Density-matrix conditions for a nine-site piece of the triangular lattice in the attractive Hubbard model

The sites, with one orbital each, lie on a triangular grid:

   1   2   3
 4   5   6   7
   8       9

The 15 nearest-neighbour bonds are 1–2–3, 4–5–6–7, 1–4, 1–5, 2–5, 2–6, 3–6, 3–7, 4–8, 5–8, 6–9 and 7–9. The Hamiltonian is H = −t Σ hᵢⱼ + U Σ nᵢ↑nᵢ↓, where hᵢⱼ = Σσ (c†ᵢσ cⱼσ + h.c.) hops along a bond. Here t = 1 and U = −6, so energies are in units of t.

We bound E₀, the lowest energy of this finite lattice model with nine electrons and any spin, by minimizing ⟨H⟩ under conditions that every two-electron density matrix obeys. The dual solutions are verified in interval arithmetic.

Bounds are rounded outwards (lower ones down, upper ones up, after a tiny safety margin that can shift even round values). Gaps, gains and their percentages come from the printed numbers.

The one-electron levels are −3.639, −2.303, −0.774, 0, 0.312, 1.195, 1.303, 1.906 and 2, so nine free electrons leave an open shell, with one in the orbital at 0.312. The best determinant found gives E₀ ≤ −29.717 and a Lanczos vector of spin 1/2 over 15,876 determinants gives E₀ ≤ −30.918, a correlation energy of 1.201.

Averaged over spin rotations and the symmetry (1↔3, 4↔7, 5↔6, 8↔9), the one- and two-electron density matrices have 906 distinct entries, which fix ⟨H⟩ and are tied by ⟨Σnᵢ⟩ = 9 and ⟨c†c(Σnᵢ − 9)⟩ = 0. Condition D asks for ⟨A†A⟩ ≥ 0 for every combination A of products cc, which gives blocks of 45 singlet and 36 triplet pairs. Alone, it lets all 36 electron pairs take the ground state of two electrons with the one-body terms divided by 8. That energy is at least −6.0431 for a singlet and −0.7428 for a triplet, so E₀ ≥ 36×(−6.0431) = −217.5516. This puts 2.98 electrons in one orbital.

Q does the same for c†c†, and G for c†c less a constant, with 81 charge and 81 spin operators. T1 and T2 ask for ⟨A†A + AA†⟩ ≥ 0 with A made of ccc or of c†cc, in which three-electron terms cancel. Here their terms lie on at most two sites or on one of the 26 connected triples. Symmetry splits the blocks further.

conditions | largest block | seconds | E₀ ≥ | gap/correlation energy
DQ | 25 | 0.5 | −216.001 | 15411%
DG | 41 | 1.5 | −33.201 | 190%
DQG | 41 | 1.7 | −33.002 | 174%
DQG + T1 | 62 | 2.5 | −32.868 | 162%
DQG + T2 terms within a bond | 50 | 2.1 | −32.961 | 170%
DQG + T2 terms on any two sites | 113 | 2.9 | −32.676 | 146%
DQG + T1 + T2 | 191 | 7.1 | −32.531 | 134%
DQG at Sᶻ = ½, without the spin average | 81 | 16 | −31.922 | 84%

The optima found violate the missing conditions by these lowest eigenvalues, for A with a unit vector of coefficients over distinct products of spin orbitals.

optimum | Q (singlet, triplet) | G (charge, spin) | T1 (spin ½, 3/2) | T2 (spin ½, 3/2)
D | −1.7, −1.7 | −9.4, −10 | −2.5, −2.5 | −10, −10
DQ | imposed | ≈ 0, −3.5 | −0.50, −0.50 | −3.5, −3.5
DG | −0.12, −0.034 | imposed | −0.083, −0.027 | −0.12, −0.064
DQG | imposed | imposed | −0.063, −0.028 | −0.086, −0.061
DQG + T1 | imposed | imposed | imposed | −0.057, −0.038

A most violated T2 operator at the DQG optimum has 1%, 74% and 25% of its weight on one, two and three sites. Of the 0.471 that T1 and T2 gain together, T1 alone brings 28% and T2 within bonds 9%. Taking one block out of DQG lowers its unrounded bound by 182.998 for G's spin block, 0.127 for Q's singlets, 0.061 for G's charge block, 0.035 for D's singlets and 0.002 for D's triplets, and by under 0.001 for Q's triplets. Some of the uncertified optimal moments compare with the symmetry-averaged trial state's as follows.

moment | DQ | DQG | all five | trial state
⟨n₁⟩ | 1.000 | 1.126 | 1.153 | 1.342
⟨n₂⟩ | 1.000 | 0.937 | 0.913 | 0.758
⟨n₄⟩ | 1.000 | 0.848 | 0.836 | 0.672
⟨n₅⟩ | 1.000 | 0.739 | 0.720 | 0.629
⟨n₈⟩ | 1.000 | 1.319 | 1.335 | 1.478
⟨n₁↑n₁↓⟩ | 4.000 | 0.500 | 0.508 | 0.561
⟨n₂↑n₂↓⟩ | 4.000 | 0.390 | 0.369 | 0.235
⟨n₄↑n₄↓⟩ | 4.000 | 0.361 | 0.349 | 0.229
⟨n₅↑n₅↓⟩ | 4.000 | 0.288 | 0.266 | 0.169
⟨n₈↑n₈↓⟩ | 4.000 | 0.608 | 0.613 | 0.665
⟨h₁₂⟩ | 0.000 | 0.638 | 0.632 | 0.577
⟨h₁₄⟩ | 0.000 | 0.706 | 0.683 | 0.762
⟨h₁₅⟩ | 0.000 | 0.576 | 0.571 | 0.590
⟨h₂₅⟩ | 0.000 | 0.647 | 0.639 | 0.766
⟨h₄₅⟩ | 0.000 | 0.558 | 0.565 | 0.549
⟨S₁·S₂⟩ | 0.000 | −0.024 | −0.028 | −0.017
⟨S₁·S₄⟩ | 0.000 | −0.030 | −0.031 | −0.033
⟨S₁·S₅⟩ | 0.000 | −0.023 | −0.025 | −0.021
⟨S₂·S₅⟩ | 0.000 | −0.025 | −0.028 | −0.029
natural occupation 4 | 1.000 | 1.493 | 1.462 | 1.739
natural occupation 5 | 1.000 | 0.976 | 0.932 | 0.942
natural occupation 6 | 1.000 | 0.447 | 0.483 | 0.329

As U varies, the first three rungs give these lower bounds.

U | best determinant | trial spin | E₀ ≤ | DQ | DG | DQG | last gap/correlation energy
−4 | −23.203 | 1/2 | −24.214 | −144.001 | −25.601 | −25.447 | 122%
1 | −10.844 | 1/2 | −10.959 | −11.369 | −11.066 | −11.040 | 70%
2 | −8.604 | 1/2 | −9.063 | −10.230 | −9.477 | −9.384 | 70%
4 | −5.051 | 1/2 | −6.189 | −8.765 | −7.266 | −7.117 | 82%
8 | −2.700 | 1/2 | −3.494 | −7.043 | −4.838 | −4.696 | 151%
16 | −1.369 | 1/2 | −1.852 | −5.234 | −2.812 | −2.719 | 180%